An angle-dependent inverse-square term in two dimensions

(a) In polar coordinates in two dimensions, let K = −∇² + r² + V(θ)/r² with V = 3 + (1/4) cos 2θ (ħ²/2m = 1). Decide whether K is bounded below, and if so enclose its lowest energy E₀.
(b) As in (a), with V = 4 + 4 cos 2θ.
(c) As in (a), with V = 8 + 9 cos 2θ.

Bounds are rounded outwards (lower ones down, upper ones up). Gaps and percentages come from the rounded numbers as printed.

(a) Let Λ be the lowest level of the angular operator H = −d²/dθ² + V. The radial problem has Λ/r², so by Hardy's inequality K is bounded below if Λ > 0, and not if Λ < 0. The ground state of H has no node, so work among states even in θ. With c = cos θ ∈ [−1, 1], V = c²/2 + 11/4.

For real W(θ), integrating ‖ψ′ + Wψ‖² by parts gives H = A†A + U, with A = d/dθ + W and U = V + W′ − W². As A†A ≥ 0, Λ ≥ inf U, and a number lies under U if the difference can be written with no negative term. With W = ac sin θ, U = a²c⁴ + (−a² + 2a + 1/2)c² + 11/4 − a, and inf U is largest near a = −0.246. For W = −(c/4) sin θ,
  W′ = 1/4 − c²/2 and W² = c²/16 − c⁴/16
  U = c⁴/16 − c²/16 + 3
  U − 191/64 = c⁴/16 − c²/16 + 1/64 = (1/16)(c² − 1/2)² ≥ 0
so Λ ≥ 191/64 > 2.98437.

Take ψ = 1 − c²/8, so that ψ′ = (c/4) sin θ. Averaging over the normalized measure, ⟨cⁿ⁺²⟩/⟨cⁿ⟩ = (n + 1)/(n + 2) and odd moments vanish, so ⟨c²⟩ = 1/2, ⟨c⁴⟩ = 3/8 and ⟨c⁶⟩ = 5/16. Then
  norm = ⟨c⁴/64 − c²/4 + 1⟩ = 3/512 − 1/8 + 1 = 451/512
  kinetic = ⟨−c⁴/16 + c²/16⟩ = −3/128 + 1/32 = 1/128
  potential = ⟨c⁶/128 − 21c⁴/256 − 3c²/16 + 11/4⟩ = 5/2048 − 63/2048 − 3/32 + 11/4 = 2691/1024
and Λ ≤ (1/128 + 2691/1024)/(451/512) = 2699/902 < 2.99224.

So K is bounded below. Its Friedrichs extension has E₀ = 2(1 + √Λ), which increases with Λ: E₀ ≥ 2(1 + √(191/64)) = 2 + √191/4 > 5.45506 and E₀ ≤ 2(1 + √(2699/902)) = 2 + √2434498/451 < 5.45962.

So 5.45506 ≤ E₀ ≤ 5.45962, a gap of 0.084% of E₀ itself. Numerically (uncertified) E₀ ≈ 5.459596. On the same scale the lower bound misses it by 0.083%, and the upper by 0.00044%.

(b) With c = cos θ ∈ [−1, 1], V = 8c².

With W = (bc³ + ac) sin θ, U = b²c⁸ + (2ab − b²)c⁶ + (a² − 2ab + 4b)c⁴ + (−a² + 2a − 3b + 8)c² − a, and inf U is largest near a = −2.38 and b = −1.09. For W = (−19c³/16 − 19c/8) sin θ,
  W′ = −19c⁴/4 − 19c²/16 + 19/8 and W² = −361c⁸/256 − 1083c⁶/256 + 361c²/64
  U = 361c⁸/256 + 1083c⁶/256 − 19c⁴/4 + 75c²/64 + 19/8
  U − 19/8 = (361/256)c⁴(c² − 1/2)² + (361/64)c²(c² − 275/608)² + 1175c²/65536 ≥ 0
so Λ ≥ 19/8 = 2.375.

Take ψ = 1 − 6c²/5 + 2c⁴/5, so that ψ′ = (12c/5 − 8c³/5) sin θ. Averaging over the normalized measure, ⟨cⁿ⁺²⟩/⟨cⁿ⟩ = (n + 1)/(n + 2) and odd moments vanish, so ⟨c²⟩ = 1/2, ⟨c⁴⟩ = 3/8, ⟨c⁶⟩ = 5/16, ⟨c⁸⟩ = 35/128 and ⟨c¹⁰⟩ = 63/256. Then
  norm = ⟨4c⁸/25 − 24c⁶/25 + 56c⁴/25 − 12c²/5 + 1⟩ = 7/160 − 3/10 + 21/25 − 6/5 + 1 = 307/800
  kinetic = ⟨−64c⁸/25 + 256c⁶/25 − 336c⁴/25 + 144c²/25⟩ = −7/10 + 16/5 − 126/25 + 72/25 = 17/50
  potential = ⟨32c¹⁰/25 − 192c⁸/25 + 448c⁶/25 − 96c⁴/5 + 8c²⟩ = 63/200 − 21/10 + 28/5 − 36/5 + 4 = 123/200
and Λ ≤ (17/50 + 123/200)/(307/800) = 764/307 < 2.4886.

So K is bounded below. Its Friedrichs extension has E₀ = 2(1 + √Λ), which increases with Λ: E₀ ≥ 2(1 + √(19/8)) = 2 + √38/2 > 5.0822 and E₀ ≤ 2(1 + √(764/307)) = 2 + 4√58637/307 < 5.1551.

So 5.0822 ≤ E₀ ≤ 5.1551, a gap of 1.4% of E₀ itself. Numerically (uncertified) E₀ ≈ 5.15344. On the same scale the lower bound misses it by 1.4%, and the upper by 0.032%.

(c) With c = cos θ ∈ [−1, 1], V = 18c² − 1.

With W = (bc³ + ac) sin θ, U = b²c⁸ + (2ab − b²)c⁶ + (a² − 2ab + 4b)c⁴ + (−a² + 2a − 3b + 18)c² − a − 1, and inf U is largest near a = −3.86 and b = −1.90. For W = (−2c³ − 23c/6) sin θ,
  W′ = −8c⁴ − 5c²/3 + 23/6 and W² = −4c⁸ − 34c⁶/3 + 23c⁴/36 + 529c²/36
  U = 4c⁸ + 34c⁶/3 − 311c⁴/36 + 59c²/36 + 17/6
  U − 17/6 = 4c⁸ + 34c⁶/3 − 311c⁴/36 + 59c²/36 = c²(c² − 1/3)²(4c² + 14) + c⁴/4 + c²/12 ≥ 0
so Λ ≥ 17/6 > 2.8333.

Take ψ = 1 − 7c²/4 + 4c⁴/5, so that ψ′ = (7c/2 − 16c³/5) sin θ. Averaging over the normalized measure, ⟨cⁿ⁺²⟩/⟨cⁿ⟩ = (n + 1)/(n + 2) and odd moments vanish, so ⟨c²⟩ = 1/2, ⟨c⁴⟩ = 3/8, ⟨c⁶⟩ = 5/16, ⟨c⁸⟩ = 35/128 and ⟨c¹⁰⟩ = 63/256. Then
  norm = ⟨16c⁸/25 − 14c⁶/5 + 373c⁴/80 − 7c²/2 + 1⟩ = 7/40 − 7/8 + 1119/640 − 7/4 + 1 = 191/640
  kinetic = ⟨−256c⁸/25 + 816c⁶/25 − 693c⁴/20 + 49c²/4⟩ = −14/5 + 51/5 − 2079/160 + 49/8 = 17/32
  potential = ⟨288c¹⁰/25 − 1276c⁸/25 + 3469c⁶/40 − 5413c⁴/80 + 43c²/2 − 1⟩ = 567/200 − 2233/160 + 3469/128 − 16239/640 + 43/4 − 1 = 571/1600
and Λ ≤ (17/32 + 571/1600)/(191/640) = 2842/955 < 2.9760.

So K is bounded below. Its Friedrichs extension has E₀ = 2(1 + √Λ), which increases with Λ: E₀ ≥ 2(1 + √(17/6)) = 2 + √102/3 > 5.3665 and E₀ ≤ 2(1 + √(2842/955)) = 2 + 14√55390/955 < 5.4502.

So 5.3665 ≤ E₀ ≤ 5.4502, a gap of 1.5% of E₀ itself. Numerically (uncertified) E₀ ≈ 5.44500. On the same scale the lower bound misses it by 1.4%, and the upper by 0.096%.